Seven quantum particles joined as a network of 10 bonds: bounds from springs

Seven distinguishable particles of mass 1 move in the two-dimensional continuum at zero total momentum. They are bonded along 12, 14, 15, 16, 23, 26, 27, 34, 45, 46, and H = Σpᵢ²/2mᵢ + Σ_bonds v(r), with ħ = 1. Bound the ground-state energy E for v = −1/r and v = r³.

Bounds are rounded outwards (lower ones down, upper ones up), and the constants in their formulas in the safe direction. Percentages come from the printed numbers.

If the kinetic energy is at least Σap², with each p conjugate to its bond, then E is at least the sum of the lowest levels e(a) of ap² + v. The naive split divides each particle's 1/2m equally among its bonds. Any springs kr²/2 on the bonds give a split that wastes nothing: if their ground state has ⟨r²⟩ = D on a bond, then a = kD²/2 and p = Σₗ⟨rₗ·r⟩pₗ/⟨r²⟩ (optimized Hall–Post). In the tables D, a and e are rounded down in turn, and sums count each bond of a row. For k = 1 the normal modes' z = ω² solve z⁶ − 20z⁵ + 157z⁴ − 612z³ + 1232z² − 1196z + 427 = 0, and are 0.831, 1.75, 2.41, 4.27, 4.87, 5.88, so Σω = ΣD ≈ 10.48.
bonds | naive a | D | a
12 | 1/8 + 1/8 = 1/4 | 0.968678 | 0.469168
14 | 1/8 + 1/8 = 1/4 | 0.913754 | 0.417473
15 | 1/8 + 1/4 = 3/8 | 1.069450 | 0.571861
16 | 1/8 + 1/6 = 7/24 | 0.964247 | 0.464886
23 | 1/8 + 1/4 = 3/8 | 1.100906 | 0.605997
26 | 1/8 + 1/6 = 7/24 | 1.002251 | 0.502253
27 | 1/8 + 1/2 = 5/8 | 1.303119 | 0.849059
34 | 1/4 + 1/8 = 3/8 | 1.102094 | 0.607305
45 | 1/8 + 1/4 = 3/8 | 1.069915 | 0.572359
46 | 1/8 + 1/6 = 7/24 | 0.987502 | 0.487580

For v = −1/r, scaling gives e(a) = −1/a. The best springs obey k ∝ 1/D^(3/2), solved by iteration (0.06 s) and rounded.
bond | naive e | e at k = 1 | tuned k | D | a | e
12 | −4.000 | −2.132 | 0.86 | 1.0813 | 0.5027 | −1.990
14 | −4.000 | −2.396 | 1 | 0.9800 | 0.4802 | −2.083
15 | −2.667 | −1.749 | 0.69 | 1.2539 | 0.5424 | −1.844
16 | −3.429 | −2.152 | 0.95 | 1.0156 | 0.4899 | −2.042
23 | −2.667 | −1.651 | 0.58 | 1.4062 | 0.5734 | −1.744
26 | −3.429 | −1.992 | 0.81 | 1.1251 | 0.5126 | −1.951
27 | −1.600 | −1.178 | 0.24 | 2.5424 | 0.7756 | −1.290
34 | −2.667 | −1.647 | 0.6 | 1.3784 | 0.5699 | −1.755
45 | −2.667 | −1.748 | 0.68 | 1.2648 | 0.5439 | −1.839
46 | −3.429 | −2.051 | 0.88 | 1.0666 | 0.5005 | −1.999
Summing over bonds gives E ≥ −30.555 (naive), −18.696 (k = 1) and −18.537 (tuned k). Parabolas α + 1.13 kr²/2 that touch v lie above it, so envelope theory gives Σα + Σω ≤ −13.883 + 8.704 × √1.13, and E ≤ −4.630. A Gaussian with variances sD has ⟨H⟩ ≤ 2.1758/s − 11.253/√s, so E ≤ −14.549 at s = 0.15. Write it as exp(−ρ²/4s). Any function of this hyperradius ρ sees at most −0.72527∇² − 36.484/ρ in 12 dimensions, the operator that reproduces those terms, so E ≤ −15.167.
Thus −18.537 ≤ E ≤ −15.167. Relative to the best upper bound, the three splits fall short by 101%, 23% and 22%, and the envelope misses by 69%. Tuning the springs closes 5% of the gap left at k = 1.

For v = r³, scaling gives e(a) ≥ 2.18746 a^(3/5). The best springs obey k ∝ √D, solved by iteration (0.08 s) and rounded.
bond | naive e | e at k = 1 | tuned k | D | a | e
12 | 0.952 | 1.38911 | 0.88 | 1.025164 | 0.462422 | 1.37709
14 | 0.952 | 1.29514 | 0.86 | 0.970871 | 0.405313 | 1.27237
15 | 1.214 | 1.56427 | 0.92 | 1.120500 | 0.577539 | 1.57358
16 | 1.044 | 1.38149 | 0.88 | 1.025289 | 0.462535 | 1.37729
23 | 1.214 | 1.61965 | 0.93 | 1.143816 | 0.608366 | 1.62345
26 | 1.044 | 1.44708 | 0.9 | 1.056612 | 0.502393 | 1.44732
27 | 1.649 | 1.98290 | 1 | 1.308049 | 0.855496 | 1.99191
34 | 1.214 | 1.62175 | 0.94 | 1.144057 | 0.615167 | 1.63431
45 | 1.214 | 1.56509 | 0.92 | 1.119603 | 0.576615 | 1.57206
46 | 1.044 | 1.42156 | 0.89 | 1.045428 | 0.486349 | 1.41941
Summing over bonds gives E ≥ 11.541 (naive), 15.28804 (k = 1) and 15.28879 (tuned k). Parabolas α + 2.69 kr²/2 that touch v lie below it, so envelope theory gives Σα + Σω ≥ −2.749 + 10.028 × √2.69, and E ≥ 13.698. A Gaussian with variances sD has ⟨H⟩ ≤ 2.5073/s + 43.246 s^(3/2), so E ≤ 15.353 at s = 0.272. Functions of its hyperradius see at most −0.83577∇² + 0.98051 ρ³ in 12 dimensions, so E ≤ 15.335.
Thus 15.28879 ≤ E ≤ 15.335. Relative to the best upper bound, the three splits fall short by 25%, 0.31% and 0.30%, and the envelope misses by 11%. Tuning the springs closes 2% of the gap left at k = 1.